Three proposed lower bounds for Tc²⁵⁺

In atomic units and in the continuum, 18 electrons around a fixed charge 43 have H = Σ (pᵢ²/2 − 43/rᵢ) + Σ 1/rᵢⱼ, with 153 pairs. E is the lowest energy.
Test these claims.
(a) The shells hold 2, 8, 8. Drop the repulsion within each shell, and let the lower shells screen the nucleus: E ≥ −2·43²/2 − 8·41²/8 − 8·33²/18.
(b) Two electrons in the bare 1s orbital repel by at least 688/35, from ⟨r₁₂⟩ = 35/688. Adding that to the bare shells, E ≥ −(1849/2)·(2 + 8/4 + 8/9) + 688/35.
(c) The shells hold 2, 8, 8. Each electron is screened by those in lower shells and by half of the others in its own, so E ≥ −2·42.5²/2 − 8·37.5²/8 − 8·29.5²/18.

Final and intermediate bounds are rounded outwards (lower ones down, upper ones up) unless marked otherwise. Gaps come from the printed bounds.

1. A trial state. For this bound, take the filling 1s² 2p⁶ 2s² 3d⁸, which needn't be the atom's own. Average over determinants and drop exchange. By Newton's theorem each pair repels by at most ⟨1/r⟩ of its later member, so each subshell sees a point charge Z* and can be hydrogenic. Within a nodeless one there is a further factor 1 − C(4n, 2n)/16ⁿ, at most 5/8 for 1s, 0.73 for 2p and 0.78 for 3d. Some combination of hydrogenic 1s and 2s is orthogonal to the 1s already chosen, and serves as 2s with energy at most −Z*²/8.
1s²: Z* = 43 − 5/16 = 42.6875, energy −2·42.6875²/2 ≤ −1822
2p⁶: Z* = 43 − 2 − 2.5·0.73 = 39.175, energy −6·39.175²/8 ≤ −1151
2s²: Z* = 43 − 8 − 0.5 = 34.5, energy −2·34.5²/8 ≤ −297
3d⁸: Z* = 43 − 10 − 3.5·0.78 = 30.27, energy −8·30.27²/18 ≤ −407
The sum gives E ≤ −3677.

2. A bound that holds. Without repulsion the levels −1849/(2n²) fill as 2, 8, 8, so E ≥ −(1849/2)·(2 + 8/4 + 8/9) = −40678/9 ≥ −4520.

3. The claims.
(a) comes to −4014, which the bounds here don't decide. The argument fails. A point charge at the nucleus can repel more than the electron that it stands for: 1/r₁₂ ≥ 1/r₂ fails whenever electron 1 is on the far side.
(b) comes to −4501 (rounded down), and is sound. Bazley's projection gives Σ 1/rᵢⱼ ≥ (688/35)n↑n↓ for the 1s occupations, and avoiding it by a move to n = 3 costs 7396/9.
(c) comes to −3600 (rounded down), and is false: the trial state lies at least 77 below it. Newton's theorem makes that the most screening, not the least, so the number is an upper bound.

Result: −4501 ≤ E ≤ −3677. Relative to the trial state's total binding, 3677, the gaps are 22.9% (no repulsion) and 22.4% (claim (b)).